Branching on symmetry in a 2-RDM bound: 9 electrons in 6 orbitals of the radical cation of chlorine peroxide

Cl₂O₂⁺, the radical cation of chlorine peroxide (SMILES ClOOCl, with its heavy atoms numbered from the left). Bond lengths in Å: O2–O3 1.37; O3–Cl4 1.66. We keep 9 electrons in 6 delocalized ROHF/6-31G orbitals of the doublet, named by their main parts, and freeze the other 40. Filled in the mean field: 1 = σ(O3–Cl4), 2 = π(O2–O3), 3 = p(Cl1) − p(Cl4), 4 = π(O2–O3) − p(Cl1) − p(Cl4). Half filled: 5 = π*(O2–O3). Empty: 6 = σ*(O3–Cl4).

H = Σ h_pq E_pq + ½ Σ (pq|rs)(E_pq E_rs − δ_qr E_ps), where E_pq = a_p†a_q + b_p†b_q, and a and b annihilate up and down electrons. Our bounds are for this finite model, defined by these rounded integrals, with h_pq = h_qp, (pq|rs) = (qp|rs) = (rs|pq) and all others zero. Repulsion integrals under 5 were replaced by their mean field. All energies are in millihartree.
h11 = −4649, h22 = −3884, h33 = −3006, h44 = −2910, h55 = −3653, h66 = −3338, h16 = −415, h23 = 164, h24 = −278, h25 = 260, h34 = −149, h35 = −363, h45 = 161
(11|11) = 772, (11|22) = 463, (11|33) = 306, (11|44) = 298, (11|55) = 469, (11|66) = 556, (22|22) = 509, (22|33) = 286, (22|44) = 280, (22|55) = 518, (22|66) = 347, (33|33) = 323, (33|44) = 324, (33|55) = 290, (33|66) = 305, (44|44) = 327, (44|55) = 285, (44|66) = 303, (55|55) = 535, (55|66) = 354, (66|66) = 518
(12|12) = 29, (13|13) = 11, (14|14) = 5, (15|15) = 25, (16|16) = 150, (23|23) = 51, (24|24) = 39, (25|25) = 185, (26|26) = 9, (34|34) = 164, (35|35) = 47, (36|36) = 12, (45|45) = 56, (46|46) = 13, (56|56) = 11
(11|16) = 151, (11|23) = −90, (11|24) = 59, (11|25) = −143, (11|34) = 75, (11|35) = 71, (11|45) = −84, (22|16) = 103, (22|24) = 87, (22|35) = 95, (33|16) = −10, (33|24) = −13, (33|35) = −14, (44|16) = −13, (44|24) = −15, (44|35) = −18, (55|16) = 110, (55|24) = 90, (55|35) = 99, (66|16) = 21, (66|23) = −78, (66|24) = 17, (66|25) = −80, (66|34) = 119, (66|35) = 20, (66|45) = −80
(12|13) = −15, (12|15) = −25, (12|26) = 10, (12|46) = 10, (12|56) = −16, (13|15) = 11, (13|36) = −6, (13|46) = −10, (13|56) = 9, (14|15) = −7, (14|26) = 6, (14|36) = −7, (14|46) = −5, (15|26) = −12, (15|46) = −5, (15|56) = 14, (16|23) = −7, (16|24) = 45, (16|25) = −71, (16|34) = −54, (16|35) = 49, (16|45) = −6, (23|25) = 71, (23|34) = −59, (23|45) = 52, (24|35) = 42, (25|34) = 8, (25|45) = 70, (26|36) = −6, (26|56) = −7, (34|45) = −65, (36|46) = 10, (46|56) = −7

We want a narrow window on the energy E of the lowest doublet. Does symmetry help more than further positivity conditions? The variational 2-RDM (two-electron reduced density matrix) lower bound, or bootstrap, is a semidefinite program. Its unknowns are the one- and two-body moments (expectation values), and it minimizes ⟨H⟩ under conditions that the true state meets. The moments that it finds, the minimizer, need not be those of any state. They can be taken real, and averaged over spin rotations and the changes of orbitals' signs that leave H unchanged. For an open shell, averaging over rotations makes the program smaller but the bound weaker. We start with the sum rules ⟨N⟩ = 9, ⟨E_pq N⟩ = 9⟨E_pq⟩ and ⟨S²⟩ = ¾, and with ⟨O†O⟩ ≥ 0 for every O that removes two electrons (the P condition), adds two (Q) or moves one (G). Our plan from the start is to branch on a symmetry. In the first step we compare that with some cheap conditions, and then we set a target for the gap. At each later step we try further conditions, going on to larger ones, up to a limit, if none gains much. We shortlist them by their results, and from that list keep the cheapest that meets the target, or else the cheapest that gains at least two thirds as much as the best.

For orbital 1, say, n1 = E11, m1 = 2 − n1, q1 = n1 − 1, S1 is its spin, and z1, s1 and d1 project on zero, single and double occupation. A configuration lists the number of electrons in each orbital. The upper bound comes from a trial state, here the lowest doublet eigenvector, at −20604.704. Its main configurations, with their weights rounded down, are 222210 97.4%, 022212 0.66%, 112221 0.54%, 121221 0.48%, 222120 0.30%, 221220 0.21%. Numbers are computed in floating point unless they are called proved. Proved bounds are rounded outwards. Unproved energies and gains can be off by 1 in their last digit, as we round them so that they add up. Working uses the printed numbers, an expectation value given without working uses the unrounded moments, and a 0 may be a small number rounded.

Step 1. P, Q and G give −20606.169, which leaves a gap of 1.465. We show a few of the moments, rounded, in units of 10⁻⁴. We mostly pick ones that differ a lot from the trial state's, or that a test below depends on.
moment | meaning | trial state | minimizer
n6 | electrons in σ*(O3–Cl4) | 287 | 324
m1n6 | holes in σ(O3–Cl4) times electrons in σ*(O3–Cl4) | 387 | 439
S1·S5 | spin correlation of σ(O3–Cl4) and π*(O2–O3) | 2 | 21
S5·S6 | spin correlation of π*(O2–O3) and σ*(O3–Cl4) | −7 | −24
E61 | an electron from σ(O3–Cl4) to σ*(O3–Cl4) | −338 | −354
E61² | a pair from σ(O3–Cl4) to σ*(O3–Cl4) | −1621 | −1669
E51E12 | electrons from σ(O3–Cl4) to π*(O2–O3) and from π(O2–O3) to σ(O3–Cl4) | −28 | −49
Against the trial state, the minimizer changes the terms of H that move no electrons by +2.69. Among the others, it saves most on moving an electron from σ(O3–Cl4) to σ*(O3–Cl4) (−1.51), then a pair from σ(O3–Cl4) to σ*(O3–Cl4) (−0.72), then two electrons from σ(O3–Cl4) and π(O2–O3) to π*(O2–O3) and σ*(O3–Cl4) (−0.56).

To find the numbered tests, we scan thousands of simple inequalities at the minimizer, and pick a few that it breaks, favouring short ones with a large estimated gain.

Erdahl's T2 condition is ⟨O†O + OO†⟩ ≥ 0 for any sum O of products of a creator followed by two annihilators. The three-body terms cancel.
(1) This tests the amplitude for moving an electron from π(O2–O3) to π*(O2–O3) with the T2 operators u = E21a6, v = E26a1 and w = E51a6, writing (u,v) for ⟨u†v + vu†⟩.
(u,u) = ⟨m1 − ½ m1m2 − ½ m1n6 + ½ m2n6 − 2 S1·S2⟩ = 272 − ½(60) − ½(439) + ½(75) − 2(−16) = 92
(v,v) = ⟨m1 − ½ m1m2 − ½ m1n6 + ½ m2n6 − 2 S2·S6⟩ = 272 − ½(60) − ½(439) + ½(75) − 2(11) = 38
(w,w) = ⟨½ m1 + ½ n6 + ½ m1q5 − ½ m1n6 − ½ q5n6 − 2 S1·S5⟩ = ½(272) + ½(324) + ½(117) − ½(439) − ½(143) − 2(21) = 23.5
(u,v) = ⟨−½ m1 + ¼ m1m2 + ¼ m1n6 − ¼ m2n6 + S1·S2 − S1·S6 + S2·S6⟩ = −½(272) + ¼(60) + ¼(439) − ¼(75) + (−16) − (−79) + 11 = 44
(u,w) = ⟨−½ E52n6 + E51E12⟩ = −½(−3) + (−49) = −47.5
(v,w) = ⟨−½ E51E12 − ½ E62E56⟩ = −½(−49) − ½(24) = 12.5
For O = u − v + w, (O,O) = 92 + 38 + 23.5 − 2(44) + 2(−47.5) − 2(12.5) = −54.5, which is impossible. The trial state gives 61.

T1 is like T2, but for products of three annihilators. Braces limit O to some orbitals. Three sets in braces give the orbitals for each of O's three factors. Doublet or quartet limits O to that spin. We can ask that a few orbitals have a positive reduced density matrix, with only the electron numbers and spins that the other orbitals can complete. Its higher moments are new unknowns, shared with any other condition on those orbitals.
A condition's cost is its number of Lagrange multipliers: one for an equation or inequality, and r(r + 1)/2 for each spin block with r rows, which makes 2034 for P, Q and G. Its least eigenvalue is that of its matrix at the current minimizer, in the moments' units, with a row for each distinct product of operators. Its gain is the rise in the bound when we add it and solve again. A density matrix has a row for each allowed state. Higher moments are chosen to make the least eigenvalue as large as possible, even where kept conditions share them.
To search for good orbitals for a type of condition, we estimate the gains of many choices, solve with up to three of the most promising, and list the best. Other candidates may just take the orbitals of a numbered test. In all we solve with 8 conditions, and list 5.
condition | cost | least eigenvalue | gain
T2 on {2,5}†{1}{6} | 13 | −9.8 | 0.071
T2 on {1,2} | 39 | 21 | 0.000
T1 on {1}{1,6}{2,3,4,5} | 88 | −5.1 | 0.012
doublet T1 on {6}{1,6}{2,3,4,5,6} | 91 | −3.8 | 0.008
density matrix of {1,2,5,6} | 297 | −3.2 | 0.780

Now consider symmetry. Every term of H changes the number of electrons in {1,6} by an even amount, so an eigenstate can be taken to have a definite parity there, which is that of the number of singly occupied orbitals.
{1,6} is even in the trial state, which requires −s1 + s6 = 0. The minimizer has ⟨−s1 + s6⟩ = −126 + 114 = −12, which shows that it mixes in the other parity.

We can add the density matrix of such a set with both parities, or branch: solve once with only its even states and once with only its odd ones, and take the lower of the two bounds.
orbitals | both parities | even | odd | gain
{1,6} | −20606.169 | −20605.882 | −20470.801 | 0.287
As planned, we branch on {1,6}, which gains less than the best of the conditions above, even though we put a low cap on their cost. Adding all of T1 instead would gain 0.215 at a cost of 2695. The odd branch is already above the trial state, so only the even one needs more work, and its gap is 1.178. We set a target of 0.2. From now on, a density matrix keeps only the states that can occur in that branch.

Step 2.
moment | meaning | trial state | minimizer
d6 | σ*(O3–Cl4) doubly occupied | 86 | 104
n6 | electrons in σ*(O3–Cl4) | 287 | 319
z1 | σ(O3–Cl4) empty | 68 | 78
S1·S5 | spin correlation of σ(O3–Cl4) and π*(O2–O3) | 2 | 19
E61 | an electron from σ(O3–Cl4) to σ*(O3–Cl4) | −338 | −355

The negative eigenvalues of the whole T1 matrix, over spin orbitals, add up to −57 in those units, with most weight on products of the orbitals 166 (33%), 156 (17%), 366 (14%) and 266 (10%). Those of T2 add up to −588, led by 6†16 (9%), 1†16 (8%), 1†15 (6%) and 5†16 (5%).

(2) W = 5 S1·S6 − 3 S1·S5 vanishes unless σ(O3–Cl4) has an unpaired electron. If only orbital 6 has one too, W ≥ −15/4, and if only 5 has, W ≥ −¾. If both have, W is ½ in the quartet and −4 or 3 in the doublets. So W ≥ −4 s1.
⟨4 s1 + 5 S1·S6 − 3 S1·S5⟩ = 4(110) + 5(−82) − 3(19) = −27, which is impossible. The trial state gives 57.

(3) An odd number of electrons in π*(O2–O3) leaves a net spin. With Y = q5 and T = 2 S1 − S5 + 2 S6, Y + 2Tz is odd, so its square is at least 1, and averaging over rotations gives 3Y² + 4T² ≥ 3.
⟨Y²⟩ = ⟨1 − s5⟩ = 10000 − 9818 = 182
⟨T²⟩ = ⟨3 s1 + ¾ s5 + 3 s6 − 4 S1·S5 + 8 S1·S6 − 4 S5·S6⟩ = 3(110) + ¾(9818) + 3(110) − 4(19) + 8(−82) − 4(−12) = 7339.5
⟨3Y² + 4T² − 3⟩ = 3(182) + 4(7339.5) − 30000 = −96, which is impossible. The trial state gives 298. Mixing in 96/394 ≈ 24% of the trial state would repair it, so alone it can close at most that much of the gap.

T2′ extends T2 by letting each of its two squares add its own single annihilators, on any of the same orbitals, to O.
We solve with 13 conditions, and list 7.
condition | cost | least eigenvalue | gain
(3) alone | 1 | – | 0.011
density matrix of {1,5,6} | 23 | −10 | 0.345
T2 on {1,2} | 39 | 23 | 0.000
T2′ on {1,2} | 81 | 6.3 | 0.000
density matrix of {1,2,5,6} | 83 | −10 | 0.512
(2) for every choice of orbitals | 120 | – | 0.018
doublet T1 on {1,6}{1,6}{2,3,4,5,6} | 171 | −7.9 | 0.078
We keep the density matrix of {1,5,6}, and the gap falls to 0.833.

Step 3.
moment | meaning | trial state | minimizer
n6 | electrons in σ*(O3–Cl4) | 287 | 313
q5 | excess electrons in π*(O2–O3) | 156 | 180
s5 | π*(O2–O3) singly occupied | 9841 | 9820
E61 | an electron from σ(O3–Cl4) to σ*(O3–Cl4) | −338 | −351
E51E62 | electrons from σ(O3–Cl4) to π*(O2–O3) and from π(O2–O3) to σ*(O3–Cl4) | −337 | −286

The negative eigenvalues of T1 add up to −31, led by 166 (36%), 366 (25%), 466 (14%) and 266 (14%). Those of T2 add up to −348, led by 6†16 (8%), 1†16 (7%), 6†66 (4%) and 4†16 (4%).

A triangle inequality says that the probabilities of an occupation pattern on three spin orbitals and of its opposite have a nonnegative sum.
We solve with 24 conditions, and list 11.
condition | cost | least eigenvalue | gain
T2 on {1,2} | 39 | 22 | 0.000
T2′ on {1,2} | 81 | 6.2 | 0.000
density matrix of {1,2,5,6} | 83 | −2.6 | 0.167
density matrices of {1,2,5,6} and {1,4,5,6} | 166 | −2.8 | 0.316
density matrices of {1,2,3}, {2,4,5} and {3,4,5} | 184 | −0.38 | 0.038
T1 on {1,2,3,4} | 220 | 9757 | 0.000
all triangle inequalities | 440 | 3.1 | 0.000
quartet T2 on {1,2,3,4,5,6}†{1,5,6}{2,5,6} | 666 | −3.6 | 0.144
T1 on {1,5,6}{1,5,6}{2,3,4,5,6} | 685 | −0.37 | 0.001
T1 on {1,3,4,5,6} | 875 | −2.2 | 0.013
quartet T2 on {1,2,5,6}†{1,3,4,5,6}{2,3,4,5,6} | 1830 | −4.1 | 0.239
We keep the density matrices of {1,2,5,6} and {1,4,5,6}, and the gap falls to 0.517.

Step 4.
moment | meaning | trial state | minimizer
n6 | electrons in σ*(O3–Cl4) | 287 | 303
q5 | excess electrons in π*(O2–O3) | 156 | 175
s5 | π*(O2–O3) singly occupied | 9841 | 9821
E61 | an electron from σ(O3–Cl4) to σ*(O3–Cl4) | −338 | −345
E61E53 | electrons from σ(O3–Cl4) to σ*(O3–Cl4) and from orbital 3 to π*(O2–O3) | −974 | −1032
Against the trial state, the minimizer changes the terms of H that move no electrons by +1.55. Among the others, it saves most on moving two electrons from σ(O3–Cl4) and orbital 3 to π*(O2–O3) and σ*(O3–Cl4) (−0.56), then an electron from σ(O3–Cl4) to σ*(O3–Cl4) (−0.53), then a pair from σ(O3–Cl4) to σ*(O3–Cl4) (−0.34).

The negative eigenvalues of T1 add up to −11, led by 166 (49%), 366 (25%), 556 (10%) and 266 (7%). Those of T2 add up to −129, led by 1†16 (9%), 6†16 (9%), 1†36 (7%) and 5†56 (4%).

We solve with 15 conditions, and list 10.
condition | cost | least eigenvalue | gain
density matrices of {1,2,3}, {1,2,4} and {1,3,4} | 132 | 0 | 0.000
density matrices of {1,2,3}, {1,2,4}, {1,3,4} and {1,3,5} | 176 | 0 | 0.001
T2 on {1,2,3} | 423 | 7.1 | 0.000
all triangle inequalities | 440 | 3.9 | 0.000
T1 on {1,3,4,5,6} | 875 | −0.79 | 0.001
T1 on {1,4,5,6}{1,4,5,6}{2,3,4,5,6} | 1514 | −0.44 | 0.001
quartet T2 on {1,2,5,6}†{1,3,4,5,6}{2,3,4,5,6} | 1830 | −2.1 | 0.050
doublet T1 | 2485 | −3.3 | 0.039
all of T1 | 2695 | −3.3 | 0.039
T2 on {1,2,3,5,6}†{1,6}{1,2,3,5,6} | 3870 | −5.2 | 0.160
We keep T2 on {1,2,3,5,6}†{1,6}{1,2,3,5,6}, and the gap falls to 0.357.

Step 5.
moment | meaning | trial state | minimizer
m4 | holes in orbital 4 | 50 | 62
q5 | excess electrons in π*(O2–O3) | 156 | 174
s5 | π*(O2–O3) singly occupied | 9841 | 9820
E61 | an electron from σ(O3–Cl4) to σ*(O3–Cl4) | −338 | −347
E61E53 | electrons from σ(O3–Cl4) to σ*(O3–Cl4) and from orbital 3 to π*(O2–O3) | −974 | −1005

The negative eigenvalues of T1 add up to −10, led by 166 (46%), 366 (22%), 266 (12%) and 556 (8%). Those of T2 add up to −91, led by 1†16 (6%), 5†56 (6%), 6†16 (6%) and 6†66 (5%).

We solve with 16 conditions, and list 11.
condition | cost | least eigenvalue | gain
density matrices of {1,2,3}, {1,2,4}, {1,3,4} and {1,3,5} | 176 | 0 | 0.000
density matrix of {2,3,4,5} | 220 | – | 0.064
T2 on {1,2,3} | 423 | 8.2 | 0.000
all triangle inequalities | 440 | 4.7 | 0.000
quartet T2 on {1,2,5,6}†{1,3,4,5,6}{2,3,4,5,6} | 1830 | −0.87 | 0.008
all of T1 | 2695 | −2.7 | 0.022
T2′ on {2,3,4,5} | 2928 | −0.24 | 0.001
quartet T2 | 4095 | −1.0 | 0.014
T2 on {1,2,3,5,6} | 9150 | −1.7 | 0.040
all of T2 | 27531 | −11 | 0.312
all of T2′ | 30201 | −14 | 0.343
We keep all of T2, and the gap falls to 0.045.

That meets the target. Without branching, the same additions and the density matrix of {1,6} with both parities would leave 0.068. For comparison, the even branch would leave 0.973 with all of T1 at a cost of 2695, or 0.028 with all of T2′ at a cost of 30201.

For the member of the multiplet with Sz = S, which S₊ annihilates, instead of the average over rotations, P, Q and G alone would cost 5772 and leave an energy gap of 0.518.

For the conditions that we kept, the Lagrange multipliers write H as a constant plus terms with nonnegative expectation values (a sum-of-squares certificate, too long to print). Rounding them and the trial state, checking in exact arithmetic and rounding the result outwards proves that the odd branch is at least −20470.801, and that −20604.750 ≤ E ≤ −20604.703.
Evaluating the certificate in the trial state shows where the remaining gap is, rounded so as to add up: 0.002 in Q, 0.015 in the density matrices of {1,2,5,6} and {1,4,5,6} and 0.028 in all of T2. The other conditions have under 0.001 each.